Casimir inequalities for a spin-(½, 3/2, ½, 1) Heisenberg strip with four sites and three squares per cell

Each cell n ∈ ℤ has spins aₙ, bₙ, cₙ and dₙ of lengths ½, 3/2, ½ and 1 (ħ = 1), and

H = Σₙ [aₙ·bₙ + aₙ·cₙ + aₙ·aₙ₊₁ + bₙ·dₙ + cₙ·dₙ + dₙ·aₙ₊₁].

Bound the ground-state energy per cell, e, in exact rationals by adding angular momenta.

Bounds and percentage ranges are rounded outwards (lower ends down, upper ends up), but a fraction's decimal after ≈ is rounded to the nearest. The gap and percentages come from the printed bounds.

Averaged over n, let x = ⟨aₙ·bₙ⟩, y = ⟨aₙ·cₙ⟩, z = ⟨aₙ·aₙ₊₁⟩, u = ⟨bₙ·dₙ⟩, v = ⟨cₙ·dₙ⟩ and w = ⟨dₙ·aₙ₊₁⟩, so that e = x + y + z + u + v + w. A block here is two groups of spins, with one coupling inside each and one between them. The pairs in a group of total length A add up to [A(A + 1) − Σs(s + 1)]/2, and groups of lengths A ≥ B have a scalar product in [−B(A + 1), AB]. A block's lowest level is a linear inequality on the means, and a linear program combines these.

Single bonds give x ≥ −5/4, y ≥ −3/4, z ≥ −3/4, u ≥ −5/2, v ≥ −1 and w ≥ −1, so e ≥ −5/4 − 3/4 − 3/4 − 5/2 − 1 − 1 = −29/4 = −7.25.

Blocks of three spins:
- a₁·(b₁ + a₂) ≥ −½×(2 + 1), so x + z ≥ −3/2 (the last optimum had −2).
- a₂·(d₁ + c₂) ≥ −½×(3/2 + 1), so y + w ≥ −5/4 (was −7/4).
- d₁·(b₁ + c₁) ≥ −1×(2 + 1), so u + v ≥ −3 (was −7/2).
Then e = (x + z) + (y + w) + (u + v) ≥ −3/2 − 5/4 − 3 = −23/4 = −5.75. An optimal point is x = −1, y = −1/2, z = −1/2, u = −9/4, v = −3/4, w = −3/4.

Blocks of four spins:
- a₁·(b₁ + c₁ + a₂) ≥ −½×(5/2 + 1), so x + y + z ≥ −7/4 (was −2).
- d₁·(b₁ + c₁ + a₂) ≥ −1×(5/2 + 1), so u + v + w ≥ −7/2 (was −15/4).
Then e = (x + y + z) + (u + v + w) ≥ −7/4 − 7/2 = −21/4 = −5.25. An optimal point is x = −11/12, y = −5/12, z = −5/12, u = −2, v = −5/6, w = −2/3. Such blocks of five or six gain nothing in x, y, z, u, v and w alone.

All two-group blocks of up to six among nine consecutive spins (ordered a₁, b₁, c₁, d₁, a₂, …), with 32 unknowns, stay at −21/4.

From above, take products of blocks in which two groups at full length are coupled to their least total spin. The projection theorem gives the moments, and a bond between blocks has their product. Periods of 1 and 2 cells were searched.
- Single spins, repeated every two cells: point a₁, d₁, b₂, c₂ up and b₁, c₁, a₂, d₂ down. Then x = −3/4, y = −1/4, z = −1/4, u = −3/2, v = −1/2 and w = −1/2, so e ≤ −15/4 = −3.75.
- Pairs: nothing lower was found.
- Up to five spins, repeated every two cells: couple b₁ + c₁ (spin 2) with a₁ + d₁ (spin 3/2) to total spin ½, pointing up, so that ⟨a₁·b₁⟩ = −9/8, ⟨b₁·d₁⟩ = −9/4, ⟨a₁·c₁⟩ = −3/8, ⟨c₁·d₁⟩ = −3/4, ⟨bᶻ₁⟩ = 3/4, ⟨cᶻ₁⟩ = 1/4, ⟨aᶻ₁⟩ = −1/6 and ⟨dᶻ₁⟩ = −1/3; likewise b₂ + c₂ with a₂ + d₂, pointing down. Then x = −9/8, y = −3/8, z = −1/36, u = −9/4, v = −3/4 and w = −1/18, so e ≤ −55/12 ≈ −4.5833.

Numerically, locally translation-invariant density matrices on 9 spins certify e ≥ −5.030 (3 s for the best cluster tried), and a matrix-product state of bond dimension 32 certifies e ≤ −4.945 (2 s). The gap between the rational bounds −21/4 and −55/12 is 2/3, about 13% of |e| ≈ 4.945. By the numerical bounds, the rational lower bound's own error is 33 to 46% of that gap.

The matrix-product state has x = −1.0045, y = −0.3348, z = −0.2228, u = −2.1888, v = −0.7298 and w = −0.4648 (uncertified). Its excess over −21/4, which includes its own error, is the sum of each inequality's slack times its multiplier:

inequality | slack | multiplier | product
x + y + z ≥ −7/4 | 0.1879 | 1 | 0.1879
u + v + w ≥ −7/2 | 0.1166 | 1 | 0.1166

These products, from the rounded means, add up to 0.3045.

With coupling J on the w bonds, e = x + y + z + u + v + Jw. Other blocks then matter too:
- a₂·(d₁ + b₂ + c₂ + a₃) ≥ −½×(7/2 + 1), so x + y + z + w ≥ −9/4.
- a₂·(d₁ + b₂) ≥ −½×(5/2 + 1), so x + w ≥ −7/4.
- a₂·(a₁ + d₁) ≥ −½×(3/2 + 1), so z + w ≥ −5/4.

J | optimal x, y, z, u, v, w | e ≥
0 to 2 | −5/4, −1/4, −1/4, −2, −1, −1/2 | −19/4 − (1/2)J
2 to 4 | −3/4, −1/4, −1/4, −3/2, −1, −1 | −15/4 − J